Raising a lower bound with T1 and T2 operators, a few at a time: one C–C π bond and one C–N π bond of oxazole with its C1–H6 bond stretched to 1.65 Å

Oxazole (C₃H₃NO, SMILES c1cocn1, with its heavy atoms numbered from the left), with its C1–H6 bond stretched from 1.07 to 1.65 Å. Bond lengths in Å: C1–C2 1.36; C4–N 1.29. We keep 4 electrons in 4 atom-centred combinations of RHF/6-31G orbitals, and freeze the other 32. They are 1 = p(C1), 2 = p(C2), 3 = p(C4), 4 = p(N).

Let a_p and b_p remove an up and a down electron from orbital p, and E_pq = a_p†a_q + b_p†b_q. Then H = Σ h_pq E_pq + ½ Σ (pq|rs) (E_pq E_rs − δ_qr E_ps) is defined by these rounded integrals, with h_pq = h_qp and (pq|rs) = (qp|rs) = (rs|pq). Any others are set to zero. That can drop small repulsion integrals, apart from their mean field, which we add to h. With that and the rounding, this H is only a model of the active space. Energies are in millihartree.
h11 = −1310, h22 = −1159, h33 = −1166, h44 = −1423, h12 = −144, h13 = −20, h14 = −133, h23 = 35, h24 = −12, h34 = −156
(11|11) = 618, (11|22) = 325, (11|33) = 231, (11|44) = 332, (22|22) = 607, (22|33) = 241, (22|44) = 224, (33|33) = 600, (33|44) = 343, (44|44) = 731
(12|12) = 5, (14|14) = 4, (23|23) = 3, (34|34) = 5
(11|12) = −4, (11|13) = 6, (11|14) = −10, (11|24) = 4, (22|12) = −7, (22|13) = −2, (22|24) = 4, (22|34) = −5, (33|12) = −5, (33|23) = 2, (33|34) = −6, (44|12) = −3, (44|13) = 7, (44|14) = −14, (44|24) = 10, (44|34) = −6

E₀ is the lowest energy of this finite-basis H for N↑ = 2 up and N↓ = 2 down electrons. Write u_p = a_p†a_p and d_p = b_p†b_p for the occupations. ⟨H⟩ is linear in the moments, the expectation values of normal-ordered products, which make up the reduced density matrices (RDMs). As H is real, we can take the state to be real, so that a product and its adjoint have the same moment. We also average every state over exchanging up and down, so that ⟨d1⟩ = ⟨u1⟩ and so on. Minimizing ⟨H⟩ over all values of the moments that meet a chosen set of necessary conditions is a semidefinite program, and gives a lower bound (the variational 2-RDM method, or bootstrap).

The N-representability conditions that we impose are:
- Sum rules: ⟨(N↑ − 2)X⟩ = ⟨(N↓ − 2)X⟩ = 0, where X is 1, a_p†a_q or b_p†b_q.
- The square O†O has ⟨O†O⟩ ≥ 0 for every real combination O of the operators in a chosen basis, so that their moment matrix ⟨A†B⟩ is positive semidefinite. It has a block for each way of changing N↑ and N↓, up to exchanging them: a†a (with b†b and 1), a†b, aa, ba, a†a†, a†b†, a and a†. Complete blocks give the P (pair), Q (hole pair) and G (particle–hole) conditions.

For a cubic operator O, the three-body terms cancel in the anticommutator {O†, O} = O†O + OO†, which we take as its square. So ⟨{O†, O}⟩ ≥ 0 is one more condition on the same moments (Erdahl). Cubic operators in the basis get blocks of their own, with entries ⟨{A†, B}⟩. The blocks are a†aa (with b†ba) and b†aa, which if complete give the T2 condition, and aaa and baa, which give T1. As in the T2′ condition, block a†aa can also take linear operators L′ and L″, through ⟨(O + L′)†(O + L′) + (O + L″)(O + L″)†⟩ ≥ 0.

This H is small enough to diagonalize, so we do that first. To make a trial state, we take the main kets of the exact lowest state, and optimize and round their amplitudes. This trial state, which we don't normalize, gives an upper bound. In its kets, pq creates the singlet pair a_p†b_q† + a_q†b_p†, and pp creates a_p†b_p†.
ψ = 200|12 34⟩ + 182|12 44⟩ + 161|11 34⟩ + 144|22 44⟩ + 143|22 34⟩ + 123|12 33⟩ + 108|11 33⟩ + 103|11 44⟩ − 87|23 44⟩ − 81|11 23⟩ − 76|11 24⟩ + 70|14 22⟩ + 66|22 33⟩ − 65|13 44⟩ − 58|14 23⟩ + 55|14 33⟩ + 49|13 22⟩ + 48|24 33⟩ + 19|11 22⟩ + 16|33 44⟩
Its energy is U ≈ −3848.288, and its correlation energy, counted from the determinant of its most occupied natural orbitals, is 52. The orbitals hold 1.02, 0.99, 0.88 and 1.11 electrons. By the gap we mean U minus the lower bound, and by a gain or loss a rise or fall of the lower bound. We also use E₀ to judge our progress and decide when to stop.

We start with every linear and quadratic operator in the basis. The bound is then −3851.077.

At each step we look for single operators or small groups that would rule out the current minimizer, and shortlist them, mainly by cheap estimates that use ψ. We try each candidate by solving again, and keep the one that raises the bound most per operator. Those that we show or work through are picked afterwards: the winner, and a sample that favours large gains and violations. Choices are made before rounding, and ties or very near ties are broken arbitrarily. Gains, losses and computed bounds follow from the rounded gaps, so a very small gain or loss shows as zero. Moments, matrix entries, weights and other diagnostics are each rounded from unrounded values, so they can disagree in the last digits, or show as zero when small. Numbers are computed in floating point unless they are called proved. Proved bounds are rounded outwards, and the windows between them come from the printed numbers, as do percentages. By the minimizer we mean the optimal moments, taken near their analytic centre if they aren't unique.

The dual solution is a certificate: it writes ⟨H⟩ as the bound plus nonnegative terms, such as weighted squares. A term's slack is its value in ψ, so the slacks add up to the gap and show where the bound, or ψ, falls short. In a tight certificate, an operator's square can therefore have a large weight only if the operator nearly annihilates ψ. A certificate's split into squares isn't unique, so squares that we quote in different places can come from different splits. If a square averages to −v at the minimizer, forcing it up to zero should raise the bound by about kv²/2, where k is its stiffness. A new operator often gains more than that, since it allows other squares too. One extra solve gives the stiffness of every square: 1/k = gᵀ(∇²Φ)⁻¹g, where g is the gradient of that average with respect to the independent moments, and Φ = −μ Σ log det is the interior-point solver's barrier, summed over the blocks and scalar inequalities, at the central path's point with μ = gap/200.

Step 1. The gap is 2.789. We try 22 candidates, and show 11.
(a) The minimizer has ⟨u4d4⟩ = 0.223 (0.229 in ψ) and ⟨a1†a2†a4a3⟩ = 0.0396 (0.0374 in ψ; coefficient 0 in ⟨H⟩). For A = b4a4a3, B = b4a2a1 and C = b2a4a1,
⟨{A†, A}⟩ = 1 − ⟨u3⟩ − 2⟨u4⟩ + ⟨u3u4⟩ + ⟨u3d4⟩ + ⟨u4d4⟩ = 0.0377
⟨{A†, B}⟩ = ⟨a1†a2†a4a3⟩ = 0.0396, ⟨{B†, B}⟩ = 1 − ⟨u1⟩ − ⟨u2⟩ − ⟨u4⟩ + ⟨u1u2⟩ + ⟨u1d4⟩ + ⟨u2d4⟩ = 0.0451
⟨{A†, C}⟩ = ⟨a1†b2†b4a3⟩ = 0.013, ⟨{B†, C}⟩ = ⟨a2†b4†b2a4⟩ = −0.026, ⟨{C†, C}⟩ = 1 − ⟨u1⟩ − ⟨u2⟩ − ⟨u4⟩ + ⟨u1u4⟩ + ⟨u1d2⟩ + ⟨u2d4⟩ = 0.26
So O = A − 0.9B − 0.14C has ⟨{O†, O}⟩ = −0.0021, against 0.0053 in ψ.
Adding b4a2a1, b2a4a1 and b4a4a3 would give the enlarged matrix the lowest eigenvalue −0.0012, whose eigenvector's square has stiffness 100000, which suggests a gain of 0.072. They gain 0.065, though none of them helps alone.
(b) The minimizer has ⟨a1†b2†b4a3⟩ = 0.013 (0.001 in ψ; coefficient 0 in ⟨H⟩) and ⟨a1†b3†b4a2⟩ = 0.192 (0.183 in ψ; coefficient 0 in ⟨H⟩). For A = b1†a4a3, B = b1†a2a1, C = b4†a3a1 and D = b3†a3a2,
⟨{A†, A}⟩ = ⟨u1⟩ − ⟨u1d3⟩ − ⟨u1d4⟩ + ⟨u3u4⟩ = 0.0399
⟨{A†, B}⟩ = ⟨a1†a2†a4a3⟩ = 0.0396, ⟨{B†, B}⟩ = ⟨u1⟩ + ⟨u1u2⟩ − ⟨u1d1⟩ − ⟨u1d2⟩ = 0.043
⟨{A†, C}⟩ = ⟨a1†b1†b4a4⟩ = 0.0283, ⟨{B†, C}⟩ = −⟨a1†b3†b2a4⟩ = 0.046, ⟨{C†, C}⟩ = ⟨u4⟩ + ⟨u1u3⟩ − ⟨u1d4⟩ − ⟨u3d4⟩ = 0.177
⟨{A†, D}⟩ = ⟨a1†b2†b4a3⟩ = 0.0130, ⟨{B†, D}⟩ = ⟨a1†b3†b1a3⟩ = −0.029, ⟨{C†, D}⟩ = −⟨a1†b3†b4a2⟩ = −0.192, ⟨{D†, D}⟩ = ⟨u3⟩ + ⟨u2u3⟩ − ⟨u2d3⟩ − ⟨u3d3⟩ = 0.254
So O = A − 0.6B − 0.6C − 0.5D has ⟨{O†, O}⟩ = −0.011, against 0.0022 in ψ.
Adding b1†a2a1, b1†a4a3, b3†a3a2 and b4†a3a1 would give eigenvalue −0.0060 and stiffness 67000, so we expect 1.2. They gain 0.840.
Gains from other candidates: b1†a4a2, b2†a3a2, b4†a2a1 and b4†a4a3 → 0.785; b2†a2a1, b2†a4a3, b3†a4a2 and b4†a4a1 → 0.746; b2†a3a2, b4†a2a1 and b4†a4a3 → 0.065; b3†a4a1 and b3†a4a3 → 0.040; b1a2a1, b3a4a1 and b4a4a2 → 0.052; b1a2a1, b3a4a1, b4a4a2 and b1a4a3 → 0.840; b2a2a1, b3a3a1, b4a3a2 and b2a4a3 → 0.746; b2a2a1, b4a3a2 and b2a4a3 → 0.403; b4a2a1, b1a3a1, b2a4a1 and b4a4a3 → 0.785.
We keep b1†a2a1, b1†a4a3, b3†a3a2 and b4†a3a1. The new certificate has b3†a3a2 in the square of b1†a4a3 − 0.7 b1†a2a1 − 0.44 b4†a3a1 − 0.42 b3†a3a2, with weight 137.

Step 2. The gap is 1.949. We try 26 candidates, and show 10.
Slack in each block or other part of the certificate, leaving out any that rounds to zero: a†a 0.60, a†b 0.14, aa 0.14, ba 0.28, a†a† 0.14, a†b† 0.54, b†aa 0.11.
Terms with most slack, taking at most one from each block: the square of a1†b1† − 0.88 a4†b4† + 0.25 a3†b3† − 0.24 a2†b4† + … with weight 106 has 0.35; the square of u2 + d2 + 0.55 u1 − 1.65 + … with weight 290 has 0.25.
The minimizer has ⟨u3⟩ = 0.4392 (0.4415 in ψ) and ⟨u2a1†a4⟩ = 0.113 (0.110 in ψ; coefficient 0 in ⟨H⟩). For A = b3†a2a1, B = b4†a3a1, C = b1†a4a3 and D = b3†a4a2,
⟨{A†, A}⟩ = ⟨u3⟩ + ⟨u1u2⟩ − ⟨u1d3⟩ − ⟨u2d3⟩ = 0.03104
⟨{A†, B}⟩ = −⟨a2†b4†b3a3⟩ = 0.06439, ⟨{B†, B}⟩ = ⟨u4⟩ + ⟨u1u3⟩ − ⟨u1d4⟩ − ⟨u3d4⟩ = 0.1779
⟨{A†, C}⟩ = 0, ⟨{B†, C}⟩ = ⟨a1†b1†b4a4⟩ = 0.0336, ⟨{C†, C}⟩ = ⟨u1⟩ − ⟨u1d3⟩ − ⟨u1d4⟩ + ⟨u3u4⟩ = 0.0417
⟨{A†, D}⟩ = −⟨u2a1†a4⟩ + ⟨d3a1†a4⟩ = −0.0254, ⟨{B†, D}⟩ = 0, ⟨{C†, D}⟩ = −⟨a1†b2†b3a3⟩ = −0.0059, ⟨{D†, D}⟩ = ⟨u3⟩ + ⟨u2u4⟩ − ⟨u2d3⟩ − ⟨u3d4⟩ = 0.167
So O = A − 0.4B + 0.36C + 0.16D has ⟨{O†, O}⟩ = −0.00081, against 0.0010 in ψ.
Adding b3†a2a1 and b3†a4a2 would give eigenvalue −0.0021 and stiffness 230000, so we expect 0.51. They gain 0.512, and separately they gain 0.013 and 0.147.
Other candidates:
add | lowest eigenvector of the enlarged matrix | eigenvalue −v | eigenvector's square in ψ | k | kv²/2 | gain
b1†a3a1 | 0.7 b1†a4a3 − 0.5 b1†a2a1 − 0.3 b4†a3a1 − 0.014 b1†a3a1 + … | −0.000074 | 0.00044 | 1900000 | 0.005 | 0.012
b2†a3a1 | 0.9 b1†a4a3 − 0.5 b2†a3a1 − 0.2 b4†a3a1 + 0.1 b1†a2a1 + … | −0.0013 | 0.00021 | 280000 | 0.24 | 0.261
b2†a3a1, b3†a4a2, b3†a4a3 | 0.8 b1†a4a3 + 0.3 b3†a4a3 − 0.3 b4†a3a1 − 0.3 b2†a3a1 + … | −0.0024 | 0.00011 | 190000 | 0.55 | 0.686
b3†a2a1 | 0.7 b1†a4a3 − 0.5 b1†a2a1 − 0.3 b4†a3a1 + 0.3 b3†a2a1 + … | −0.00013 | 0.00075 | 610000 | 0.005 | 0.013
b3†a2a1, b4†a4a1 | 0.6 b3†a2a1 + 0.6 b1†a4a3 − 0.4 b4†a3a1 − 0.3 b1†a2a1 + … | −0.0018 | 0.00038 | 200000 | 0.32 | 0.335
b3†a4a1 | 0.7 b1†a4a3 − 0.6 b1†a2a1 − 0.3 b3†a3a2 + 0.1 b3†a4a1 + … | −0.00036 | 0.00029 | 760000 | 0.049 | 0.070
b4†a4a1 | 0.7 b1†a4a3 − 0.5 b1†a2a1 − 0.4 b4†a3a1 − 0.05 b4†a4a1 + … | −0.00056 | 0.00041 | 820000 | 0.13 | 0.113
b4†a4a2 | 0.7 b1†a2a1 − 0.5 b4†a4a2 − 0.3 b3†a3a2 − 0.3 b1†a4a3 + … | −0.00055 | 0.00012 | 150000 | 0.023 | 0.033
b4†a4a3 | 0.7 b1†a4a3 − 0.5 b1†a2a1 − 0.4 b4†a3a1 + 0.1 b4†a4a3 + … | −0.00037 | 0.00043 | 630000 | 0.043 | 0.063
We keep b2†a3a1, which takes two electrons from p(C1) and p(C4) and puts one into p(C2). To see why b1†a4a3 and b2†a3a1 go together, note that (b1†a4a3)†|11 23⟩ = −(b2†a3a1)†|22 34⟩. These kets have amplitudes −81 and 143 in ψ, so they cancel in the adjoint of b1†a4a3 − 0.57 b2†a3a1. Its square averages to 0.0065 in ψ, against 0.043 for b1†a4a3 alone. The new certificate has b2†a3a1 in the square of b1†a4a3 − 0.49 b2†a3a1 − 0.2 b4†a3a1 + 0.08 b1†a2a1 + …, with weight 265.

Step 3. The gap is 1.688. We try 25 candidates, and show 10.
The minimizer has ⟨u3u4⟩ = 0.0380 (0.0391 in ψ) and ⟨u1d2⟩ = 0.333 (0.329 in ψ). For A = b1†a4a3, B = b2†a3a1, C = b4†a3a1 and D = b3†a3a1,
⟨{A†, A}⟩ = ⟨u1⟩ − ⟨u1d3⟩ − ⟨u1d4⟩ + ⟨u3u4⟩ = 0.04132
⟨{A†, B}⟩ = ⟨a1†b1†b4a2⟩ = 0.07730, ⟨{B†, B}⟩ = ⟨u2⟩ + ⟨u1u3⟩ − ⟨u1d2⟩ − ⟨u2d3⟩ = 0.16319
⟨{A†, C}⟩ = ⟨a1†b1†b4a4⟩ = 0.03327, ⟨{B†, C}⟩ = ⟨a2†a4⟩ − ⟨d1a2†a4⟩ − ⟨d3a2†a4⟩ = 0.0096, ⟨{C†, C}⟩ = ⟨u4⟩ + ⟨u1u3⟩ − ⟨u1d4⟩ − ⟨u3d4⟩ = 0.1790
⟨{A†, D}⟩ = ⟨a1†b1†b4a3⟩ = −0.0110, ⟨{B†, D}⟩ = ⟨a2†a3⟩ − ⟨d1a2†a3⟩ − ⟨d3a2†a3⟩ = −0.0147, ⟨{C†, D}⟩ = ⟨a3†a4⟩ − ⟨d1a3†a4⟩ − ⟨d3a3†a4⟩ = 0.038, ⟨{D†, D}⟩ = ⟨u3⟩ + ⟨u1u3⟩ − ⟨u1d3⟩ − ⟨u3d3⟩ = 0.37
So O = A − 0.46B − 0.17C + 0.03D has ⟨{O†, O}⟩ = −0.00021, against 0.00037 in ψ.
Adding b3†a3a1 would give eigenvalue −0.00093 and stiffness 410000, so we expect 0.18. It gains 0.229.
Gains from other candidates: b1†a3a1 → 0.025; b1†a4a1 and b1†a3a2 → 0.401; b1†a4a1, b1†a3a2 and b3†a2a1 → 0.548; b1†a4a2 → 0.016; b2†a4a3 → 0.061; b3†a2a1 and b3†a4a1 → 0.284; b3†a2a1 and b4†a3a2 → 0.296; b3†a4a2 → 0.221; b4†a4a3 → 0.072.
We keep b3†a3a1, which takes two electrons from p(C1) and p(C4) and puts one into p(C4). The new certificate has b3†a3a1 in the square of b1†a4a3 − 0.36 b4†a3a1 − 0.34 b1†a2a1 − 0.26 b3†a3a2 + 0.04 b3†a3a1 + …, with weight 347, and its cross terms with b3†a3a1 supply −6.4 of the coefficient −20 of ⟨u3a1†a2⟩ in ⟨H⟩.

Step 4. The gap is 1.459. We try 24 candidates, and show 10.
Terms with most slack: the square of u2 + d2 − 0.85 u4 − 0.85 d4 + … with weight 94 has 0.25; the square of a4†b4† − 0.71 a1†b1† − 0.39 a3†b3† − 0.37 a1†b3† + … with weight 72 has 0.21.
(a) The minimizer has ⟨u1d2⟩ = 0.3325 (0.3295 in ψ) and ⟨d1a1†a3⟩ = 0.0096 (0.0116 in ψ; coefficient 24 in ⟨H⟩, counting every term with this moment). For A = b3†a2a1, B = b1†a2a1, C = b2†a3a1 and D = b1†a4a3,
⟨{A†, A}⟩ = ⟨u3⟩ + ⟨u1u2⟩ − ⟨u1d3⟩ − ⟨u2d3⟩ = 0.0307
⟨{A†, B}⟩ = ⟨a1†a3⟩ − ⟨d1a1†a3⟩ − ⟨d2a1†a3⟩ = 0.0123, ⟨{B†, B}⟩ = ⟨u1⟩ + ⟨u1u2⟩ − ⟨u1d1⟩ − ⟨u1d2⟩ = 0.0429
⟨{A†, C}⟩ = −⟨a2†b2†b3a3⟩ = −0.0230, ⟨{B†, C}⟩ = −⟨a1†b3†b2a2⟩ = 0.0650, ⟨{C†, C}⟩ = ⟨u2⟩ + ⟨u1u3⟩ − ⟨u1d2⟩ − ⟨u2d3⟩ = 0.1620
⟨{A†, D}⟩ = 0, ⟨{B†, D}⟩ = ⟨a1†a2†a4a3⟩ = 0.0377, ⟨{C†, D}⟩ = ⟨a1†b1†b4a2⟩ = 0.0772, ⟨{D†, D}⟩ = ⟨u1⟩ − ⟨u1d3⟩ − ⟨u1d4⟩ + ⟨u3u4⟩ = 0.0418
So O = A − 0.9B + 0.9C − 0.8D has ⟨{O†, O}⟩ = −0.0023, against 0.0026 in ψ.
Adding b3†a2a1 would give eigenvalue −0.0022 and stiffness 99000, so we expect 0.24. It gains 0.224.
(b) The minimizer has ⟨u1d2⟩ = 0.3325 (0.3295 in ψ) and ⟨u1d3⟩ = 0.2136 (0.2116 in ψ). For A = b1†a3a2, B = b1†a4a3 and C = b1†a2a1,
⟨{A†, A}⟩ = ⟨u1⟩ − ⟨u1d2⟩ − ⟨u1d3⟩ + ⟨u2u3⟩ = 0.1259
⟨{A†, B}⟩ = ⟨d1a2†a4⟩ − ⟨u3a2†a4⟩ = −0.07136, ⟨{B†, B}⟩ = ⟨u1⟩ − ⟨u1d3⟩ − ⟨u1d4⟩ + ⟨u3u4⟩ = 0.0418
⟨{A†, C}⟩ = ⟨d1a1†a3⟩ − ⟨u2a1†a3⟩ = −0.07105, ⟨{B†, C}⟩ = ⟨a1†a2†a4a3⟩ = 0.03766, ⟨{C†, C}⟩ = ⟨u1⟩ + ⟨u1u2⟩ − ⟨u1d1⟩ − ⟨u1d2⟩ = 0.0429
So O = A + B + 0.8C has ⟨{O†, O}⟩ = −0.0010, against 0.0051 in ψ.
Adding b1†a3a2 would give eigenvalue −0.0011 and stiffness 83000, so we expect 0.050. It gains 0.071.
Gains from other candidates: b1†a3a1 → 0.017; b1†a4a1 and b1†a3a2 → 0.380; b1†a4a1, b1†a3a2 and b3†a2a1 → 0.435; b1†a4a2 → 0.019; b2†a4a2 → 0.031; b2†a4a3 → 0.016; b3†a4a3 → 0.208; b4†a4a1 → 0.016.
We keep b3†a2a1, which takes two electrons from p(C1) and p(C2) and puts one into p(C4). Note that (b3†a2a1)†|14 33⟩ = (b4†a3a1)†|12 44⟩. These kets have amplitudes 55 and 182 in ψ, so they cancel in the adjoint of b3†a2a1 − 0.3 b4†a3a1. Its square averages to 0.0093 in ψ, against 0.031 for b3†a2a1 alone. The new certificate has b3†a2a1 in the square of b3†a2a1 − 0.92 b1†a2a1 + 0.68 b2†a3a1 − 0.43 b4†a3a1 + …, with weight 92.

Step 5. The gap is 1.235. We try 22 candidates, and show 9.
(a) The minimizer has ⟨u1d4⟩ = 0.2990 (0.2968 in ψ) and ⟨u2u3⟩ = 0.156 (0.160 in ψ). For A = b4†a2a1, B = b4†a3a2, C = b4†a4a3 and D = b3†a3a1,
⟨{A†, A}⟩ = ⟨u4⟩ + ⟨u1u2⟩ − ⟨u1d4⟩ − ⟨u2d4⟩ = 0.0401
⟨{A†, B}⟩ = −⟨u2a1†a3⟩ + ⟨d4a1†a3⟩ = −0.0714, ⟨{B†, B}⟩ = ⟨u4⟩ + ⟨u2u3⟩ − ⟨u2d4⟩ − ⟨u3d4⟩ = 0.1289
⟨{A†, C}⟩ = ⟨a1†a2†a4a3⟩ = 0.0370, ⟨{B†, C}⟩ = −⟨u3a2†a4⟩ + ⟨d4a2†a4⟩ = −0.0711, ⟨{C†, C}⟩ = ⟨u4⟩ + ⟨u3u4⟩ − ⟨u3d4⟩ − ⟨u4d4⟩ = 0.0438
⟨{A†, D}⟩ = −⟨a2†b3†b4a3⟩ = 0.1048, ⟨{B†, D}⟩ = −⟨a1†b4†b3a2⟩ = −0.166, ⟨{C†, D}⟩ = ⟨a1†b4†b3a4⟩ = 0.095, ⟨{D†, D}⟩ = ⟨u3⟩ + ⟨u1u3⟩ − ⟨u1d3⟩ − ⟨u3d3⟩ = 0.37
So O = A + 0.6B + 0.4C − 0.1D has ⟨{O†, O}⟩ = −0.0016, against 0.0012 in ψ.
Adding b4†a2a1, b4†a3a2 and b4†a4a3 would give eigenvalue −0.0018 and stiffness 200000, so we expect 0.32. They gain 0.437, and separately they gain 0.040, 0.031 and 0.016.
(b) The minimizer has ⟨a1†b4†b1a4⟩ = 0.076 (0.071 in ψ; coefficient 8 in ⟨H⟩) and ⟨u2u3⟩ = 0.156 (0.160 in ψ). For A = b1†a2a1, B = b3†a3a2 and C = b4†a4a2,
⟨{A†, A}⟩ = ⟨u1⟩ + ⟨u1u2⟩ − ⟨u1d1⟩ − ⟨u1d2⟩ = 0.0421
⟨{A†, B}⟩ = ⟨a1†b3†b1a3⟩ = −0.03267, ⟨{B†, B}⟩ = ⟨u3⟩ + ⟨u2u3⟩ − ⟨u2d3⟩ − ⟨u3d3⟩ = 0.2482
⟨{A†, C}⟩ = ⟨a1†b4†b1a4⟩ = 0.07573, ⟨{B†, C}⟩ = −⟨a3†b4†b3a4⟩ = −0.28161, ⟨{C†, C}⟩ = ⟨u4⟩ + ⟨u2u4⟩ − ⟨u2d4⟩ − ⟨u4d4⟩ = 0.3582
So O = A − B − C has ⟨{O†, O}⟩ = −0.00084, against 0 in ψ.
Adding b4†a4a2 would give eigenvalue −0.00061 and stiffness 210000, so we expect 0.039. It gains 0.054.
Gains from other candidates: b1†a3a1 → 0.026; b1†a3a2 → 0.016; b2†a2a1 → 0.029; b2†a4a1 → 0.024; b2†a3a2 → 0.029; b2†a4a2 → 0.007; b3†a4a1 → 0.064.
We keep b4†a2a1, b4†a3a2 and b4†a4a3. Note that (b4†a2a1)†|23 44⟩ = (b4†a3a2)†|12 44⟩. These kets have amplitudes −87 and 182 in ψ, so they cancel in the adjoint of b4†a2a1 + 0.48 b4†a3a2. Its square averages to 0.0024 in ψ, against 0.040 for b4†a2a1 alone. The new certificate has b4†a3a2 in the square of b4†a2a1 + 0.65 b4†a3a2 + 0.38 b4†a4a3 − 0.025 b4†a3a1 + …, with weight 242, and its cross terms with b4†a3a2 supply −7.8 of the coefficient −20 of ⟨u3a1†a2⟩ in ⟨H⟩.

Step 6. The gap is 0.798. We try 22 candidates, and show 10.
Terms with most slack: the square of u2 + d2 + 0.31 a1†a2 − 1.21 + … with weight 137 has 0.13; the square of a1†b1† − 0.64 a4†b4† − 0.32 a2†b2† + 0.19 a1†b3† + … with weight 65 has 0.10.
add | eigenvector | −v | in ψ | k | kv²/2 | gain
b1†a3a1 | 0.7 b4†a4a3 + 0.5 b1†a4a3 + 0.3 b4†a2a1 − 0.1 b1†a3a1 + … | −0.00072 | 0.000069 | 170000 | 0.044 | 0.080
b1†a4a1 | 0.8 b1†a2a1 − 0.4 b1†a4a3 + 0.3 b4†a3a1 + 0.2 b1†a4a1 + … | −0.00034 | 0.00018 | 490000 | 0.028 | 0.060
b1†a3a2 | 0.6 b1†a3a2 − 0.5 b4†a2a1 − 0.4 b4†a3a2 + 0.3 b1†a4a3 + … | −0.00076 | 0.00055 | 200000 | 0.058 | 0.106
b2†a4a1 | 0.7 b4†a2a1 + 0.4 b1†a4a3 + 0.4 b4†a3a2 + 0.09 b2†a4a1 + … | −0.00032 | 0.00014 | 1100000 | 0.056 | 0.082
b2†a4a1, b2†a4a3 | 0.7 b2†a4a3 − 0.6 b4†a4a3 + 0.2 b2†a4a1 − 0.2 b4†a3a2 + … | −0.0013 | 0.00005 | 140000 | 0.12 | 0.211
b2†a3a2 | 0.7 b4†a4a3 + 0.4 b4†a2a1 + 0.4 b1†a4a3 + 0.1 b2†a3a2 + … | −0.00082 | 0.000085 | 210000 | 0.071 | 0.139
b2†a4a3 | 0.6 b4†a4a3 + 0.5 b4†a2a1 + 0.4 b1†a4a3 − 0.3 b2†a4a3 + … | −0.00075 | 0.00019 | 350000 | 0.10 | 0.169
b3†a4a2 | 0.5 b4†a4a3 + 0.5 b4†a3a2 + 0.4 b3†a4a2 + 0.3 b3†a2a1 + … | −0.00061 | 0.00032 | 220000 | 0.041 | 0.062
b3†a4a3 | 0.5 b1†a2a1 + 0.5 b3†a4a3 + 0.5 b1†a4a3 − 0.3 b2†a3a1 + … | −0.00044 | 0.00028 | 220000 | 0.021 | 0.032
b4†a4a2 | 0.5 b4†a4a2 + 0.5 b3†a3a2 − 0.4 b1†a2a1 + 0.3 b4†a2a1 + … | −0.0010 | 0.00012 | 180000 | 0.090 | 0.132
We keep b2†a4a3, which takes two electrons from p(C4) and p(N) and puts one into p(C2).

Step 7. The gap is 0.629. We try 22 candidates, and show 8.
Slack by part: a†a 0.29, a†b 0.10, ba 0.05, a†b† 0.16, b†aa 0.03.
(a) The minimizer has ⟨u2d3⟩ = 0.2445 (0.2425 in ψ) and ⟨d2a1†a3⟩ = −0.0284 (−0.0295 in ψ; coefficient −8 in ⟨H⟩). For A = b2†a4a3, B = b4†a4a3, C = b2†a4a1 and D = b4†a2a1,
⟨{A†, A}⟩ = ⟨u2⟩ − ⟨u2d3⟩ − ⟨u2d4⟩ + ⟨u3u4⟩ = 0.02883
⟨{A†, B}⟩ = ⟨a2†a4⟩ − ⟨d3a2†a4⟩ − ⟨d4a2†a4⟩ = 0.00905, ⟨{B†, B}⟩ = ⟨u4⟩ + ⟨u3u4⟩ − ⟨u3d4⟩ − ⟨u4d4⟩ = 0.0428
⟨{A†, C}⟩ = ⟨u4a1†a3⟩ − ⟨d2a1†a3⟩ = −0.05823, ⟨{B†, C}⟩ = −⟨a1†b4†b2a3⟩ = −0.00544, ⟨{C†, C}⟩ = ⟨u2⟩ + ⟨u1u4⟩ − ⟨u1d2⟩ − ⟨u2d4⟩ = 0.1250
⟨{A†, D}⟩ = 0, ⟨{B†, D}⟩ = ⟨a1†a2†a4a3⟩ = 0.03738, ⟨{C†, D}⟩ = −⟨a2†b2†b4a4⟩ = 0.00660, ⟨{D†, D}⟩ = ⟨u4⟩ + ⟨u1u2⟩ − ⟨u1d4⟩ − ⟨u2d4⟩ = 0.0402
So O = A − 0.5B + 0.4C + 0.4D has ⟨{O†, O}⟩ = −0.00034, against 0.00084 in ψ.
Adding b2†a4a1 would give eigenvalue −0.00085 and stiffness 110000, so we expect 0.040. It gains 0.042.
(b) The minimizer has ⟨u2u3⟩ = 0.156 (0.160 in ψ) and ⟨a1†b4†b1a4⟩ = 0.0728 (0.0713 in ψ; coefficient 8 in ⟨H⟩). For A = b1†a2a1, B = b3†a3a2 and C = b4†a4a2,
⟨{A†, A}⟩ = ⟨u1⟩ + ⟨u1u2⟩ − ⟨u1d1⟩ − ⟨u1d2⟩ = 0.0408
⟨{A†, B}⟩ = ⟨a1†b3†b1a3⟩ = −0.0304, ⟨{B†, B}⟩ = ⟨u3⟩ + ⟨u2u3⟩ − ⟨u2d3⟩ − ⟨u3d3⟩ = 0.2454
⟨{A†, C}⟩ = ⟨a1†b4†b1a4⟩ = 0.0728, ⟨{B†, C}⟩ = −⟨a3†b4†b3a4⟩ = −0.2815, ⟨{C†, C}⟩ = ⟨u4⟩ + ⟨u2u4⟩ − ⟨u2d4⟩ − ⟨u4d4⟩ = 0.3594
So O = A − B − C has ⟨{O†, O}⟩ = −0.0022, against 0 in ψ.
Adding b4†a4a2 would give eigenvalue −0.0013 and stiffness 140000, so we expect 0.12. It gains 0.152.
Gains from other candidates: b1†a3a2 → 0.062; b2†a2a1 → 0.036; b2†a4a1, b4†a4a1 and b4†a4a2 → 0.276; b2†a4a2 → 0.017; b3†a4a2 → 0.027; b4†a4a1 → 0.032.
We keep b4†a4a2, which takes two electrons from p(C2) and p(N) and puts one into p(N). Note that (b3†a3a2)†|12 34⟩ = −(b4†a4a2)†|12 34⟩. So this ket of ψ is annihilated by the adjoint of b3†a3a2 + b4†a4a2. Its square averages to 0.040 in ψ, against 0.25 for b3†a3a2 alone. The new certificate has b4†a4a2 in the square of b3†a3a2 + 0.91 b4†a4a2 − 0.51 b2†a3a1 + 0.11 b4†a3a2 + …, with weight 93, and its cross terms with b4†a4a2 supply −18 of the coefficient −24 of ⟨d4a3†a4⟩ in ⟨H⟩.

Step 8. The gap is 0.477. We try 20 candidates, and show 7.
add | eigenvector | −v | in ψ | k | kv²/2 | gain
b1†a3a1 | 0.6 b4†a4a3 + 0.5 b1†a4a3 + 0.4 b2†a4a3 − 0.2 b1†a3a1 + … | −0.00041 | 0.000072 | 150000 | 0.013 | 0.016
b1†a4a1, b1†a3a2 | 0.6 b1†a3a2 + 0.4 b1†a4a3 + 0.4 b1†a2a1 + 0.3 b2†a3a1 + … | −0.0019 | 0.00005 | 76000 | 0.14 | 0.196
b1†a3a2, b2†a4a2 | 0.6 b1†a3a2 + 0.5 b1†a2a1 + 0.4 b1†a4a3 + 0.3 b2†a3a1 + … | −0.0018 | 0.00005 | 71000 | 0.12 | 0.184
b1†a3a2, b3†a4a3 | 0.5 b1†a3a2 + 0.5 b3†a4a3 + 0.4 b3†a3a2 + 0.4 b1†a4a3 + … | −0.0017 | 0.00013 | 81000 | 0.12 | 0.190
b3†a4a1 | 0.6 b3†a4a1 + 0.6 b4†a3a1 + 0.4 b3†a2a1 − 0.2 b2†a3a1 + … | −0.00094 | 0.000057 | 170000 | 0.075 | 0.092
b3†a4a2 | 0.5 b4†a3a2 + 0.5 b3†a4a2 + 0.3 b4†a4a3 − 0.3 b1†a2a1 + … | −0.00051 | 0.00014 | 140000 | 0.018 | 0.023
b4†a4a1 | 0.6 b4†a2a1 + 0.5 b4†a4a1 + 0.3 b4†a4a3 + 0.3 b2†a4a3 + … | −0.0011 | 0.00011 | 120000 | 0.073 | 0.066
We keep b1†a4a1 and b1†a3a2.

Step 9. The gap is 0.281. We try 13 candidates, and show 8.
Terms with most slack: the square of u2 + d2 + 0.53 a1†a2 − 0.79 + … with weight 69 has 0.07; the square of a1†b2 − 0.79 a4†b3 − 0.49 a1†b1 − 0.31 a4†b1 + … with weight 63 has 0.031; the square of b3a3 + 0.5 b2a2 − 0.43 b1a1 + 0.27 b3a2 + … with weight 86 has 0.029.
add | eigenvector | −v | in ψ | k | kv²/2 | gain
b1†a3a1 | 0.5 b2†a3a1 − 0.4 b1†a4a3 − 0.4 b2†a4a3 + 0.2 b1†a3a1 + … | −0.00053 | 0.000023 | 180000 | 0.025 | 0.045
b1†a4a2 | 0.7 b2†a4a3 + 0.4 b1†a4a3 − 0.3 b1†a4a2 + 0.3 b1†a3a2 + … | −0.00055 | 0.000003 | 220000 | 0.033 | 0.052
b2†a4a1 | 0.7 b2†a4a3 − 0.4 b4†a4a3 + 0.3 b2†a4a1 + 0.2 b1†a3a2 + … | −0.00056 | 0.000016 | 210000 | 0.033 | 0.054
b2†a3a2 | 0.5 b2†a4a3 + 0.4 b1†a4a3 − 0.4 b2†a3a1 + 0.2 b2†a3a2 + … | −0.00053 | 0.000009 | 240000 | 0.034 | 0.045
b2†a4a2 | 0.6 b1†a4a1 + 0.4 b2†a4a2 + 0.4 b3†a3a2 + 0.3 b4†a3a1 + … | −0.00055 | 0.000011 | 240000 | 0.036 | 0.050
b3†a4a1 | 0.6 b4†a3a1 + 0.6 b3†a4a1 − 0.4 b1†a2a1 − 0.4 b4†a4a3 + … | −0.00036 | 0.000028 | 430000 | 0.028 | 0.034
b3†a4a2 | 0.6 b3†a4a2 + 0.4 b1†a4a3 + 0.4 b2†a4a3 + 0.3 b3†a2a1 + … | −0.00054 | 0.000013 | 260000 | 0.038 | 0.053
b3†a4a3 | 0.7 b3†a4a3 + 0.5 b3†a3a2 + 0.4 b4†a4a2 + 0.3 b4†a4a3 + … | −0.00064 | 0.000013 | 120000 | 0.025 | 0.042
We keep b2†a4a1, which takes two electrons from p(C1) and p(N) and puts one into p(C2). Note that b2†a4a3|14 33⟩ = −b2†a4a1|11 34⟩. These kets have amplitudes 55 and 161 in ψ, so they cancel in b2†a4a3 + 0.34 b2†a4a1. Its square averages to 0.0040 in ψ, against 0.029 for b2†a4a3 alone. The new certificate has b2†a4a1 in the square of b2†a4a3 − 0.71 b3†a2a1 + 0.57 b1†a3a2 + 0.45 b2†a4a1 + …, with weight 133.

Step 10. The gap is 0.227. We try 9 candidates, and show 7.
Slack by part: a†a 0.112, a†b 0.039, ba 0.046, a†b† 0.020, b†aa 0.010.
add | eigenvector | −v | in ψ | k | kv²/2 | gain
b1†a3a1 | 0.5 b4†a4a3 + 0.5 b2†a4a3 − 0.4 b2†a3a1 − 0.2 b1†a3a1 + … | −0.00027 | 0.000010 | 440000 | 0.016 | 0.033
b1†a4a2 | 0.6 b1†a4a2 + 0.5 b2†a4a1 − 0.4 b1†a4a3 − 0.3 b4†a4a3 + … | −0.00023 | 0.000016 | 710000 | 0.019 | 0.039
b2†a2a1 | 0.6 b2†a2a1 − 0.4 b2†a4a3 + 0.3 b2†a3a1 − 0.3 b3†a2a1 + … | −0.00016 | 0.000006 | 850000 | 0.011 | 0.031
b2†a3a2 | 0.6 b4†a4a3 + 0.5 b2†a4a3 + 0.3 b2†a3a2 − 0.3 b2†a3a1 + … | −0.00034 | 0.000015 | 390000 | 0.023 | 0.032
b2†a4a2 | 0.6 b1†a4a1 + 0.5 b2†a4a2 − 0.4 b2†a4a3 − 0.3 b1†a2a1 + … | −0.00037 | 0.000008 | 330000 | 0.023 | 0.050
b3†a4a1 | 0.6 b3†a4a1 − 0.5 b1†a2a1 + 0.4 b4†a3a1 + 0.3 b3†a2a1 + … | −0.00034 | 0.000007 | 560000 | 0.032 | 0.051
b3†a4a2 | 0.6 b3†a4a2 + 0.5 b4†a3a2 − 0.5 b1†a2a1 + 0.2 b4†a4a2 + … | −0.00027 | 0.000001 | 360000 | 0.013 | 0.039
We keep b3†a4a1, which takes two electrons from p(C1) and p(N) and puts one into p(C4).

Step 11. The gap is 0.176. We try 9 candidates, and show 5.
add | eigenvector | −v | in ψ | k | kv²/2 | gain
b1†a4a2 | 0.6 b1†a4a2 + 0.5 b2†a4a1 − 0.4 b1†a2a1 + 0.2 b3†a2a1 + … | −0.00024 | 0.000014 | 560000 | 0.016 | 0.032
b2†a3a2 | 0.5 b4†a4a3 + 0.4 b2†a4a3 − 0.3 b1†a3a2 + 0.3 b2†a3a2 + … | −0.00027 | 0.000003 | 350000 | 0.013 | 0.015
b2†a4a2 | 0.5 b1†a4a1 + 0.5 b2†a4a2 − 0.4 b2†a4a3 − 0.3 b1†a4a3 + … | −0.00062 | 0.000003 | 150000 | 0.029 | 0.050
b3†a4a2 | 0.6 b1†a2a1 − 0.5 b3†a4a2 + 0.3 b4†a2a1 − 0.3 b4†a3a2 + … | −0.00041 | 0.000004 | 200000 | 0.017 | 0.035
b3†a4a3 | 0.7 b3†a4a3 + 0.4 b2†a4a3 − 0.3 b4†a3a1 + 0.2 b2†a4a1 + … | −0.00036 | 0.000003 | 460000 | 0.030 | 0.045
We keep b2†a4a2, which takes two electrons from p(C2) and p(N) and puts one into p(C2).

With 17 operators added, the bound is −3848.414 and the gap is 0.126. We stop here, because little is left to gain in this way.

To judge what completing one block would gain, we can add up kv²/2 over the negative eigenvectors that it would have at the last minimizer:
block | lowest eigenvalue | Σ kv²/2 | gain
a†aa | −0.00090 | 0.34 | 0.121
b†aa | −0.00034 | 0.074 | 0.062
aaa | 0 | 0 | 0.000
baa | −0.00034 | 0.074 | 0.062
Completing every cubic block would leave a gap of 0.005.

The sum-of-squares certificate for the conditions that we chose, rounded to rational numbers and verified in exact arithmetic, proves E₀ ≥ −3848.414. These are some of its main squares:
weight | operator | slack
276 | b1†a4a3 − 0.51 b4†a3a1 + 0.39 b2†a4a3 − 0.27 b3†a4a1 + … | 0.001
229 | b1†a2a1 + 0.48 b2†a4a3 − 0.43 b3†a2a1 + 0.23 b2†a4a1 + … | 0.001
218 | b1†a3a2 + 0.81 b2†a3a1 + 0.65 b4†a3a1 + 0.37 b2†a4a3 + … | 0.003
122 | b4†a2a1 + 0.58 b1†a4a1 + 0.52 b4†a3a2 + 0.4 b2†a4a2 + … | 0.0005
113 | b2†a4a3 − 0.81 b3†a2a1 − 0.6 b4†a4a3 + 0.44 b4†a3a1 + … | 0.0003
68 | b3†a3a2 + 0.84 b4†a4a2 − 0.65 b3†a4a1 + 0.36 b1†a4a1 + … | 0.0003

With the trial state, we have proved −3848.414 ≤ E₀ ≤ −3848.287, a window of 0.127, or 0.24% of ψ's correlation energy. Our earlier diagonalization gave E₀ ≈ −3848.293, so the lower bound is off by 0.121 and the upper by 0.006.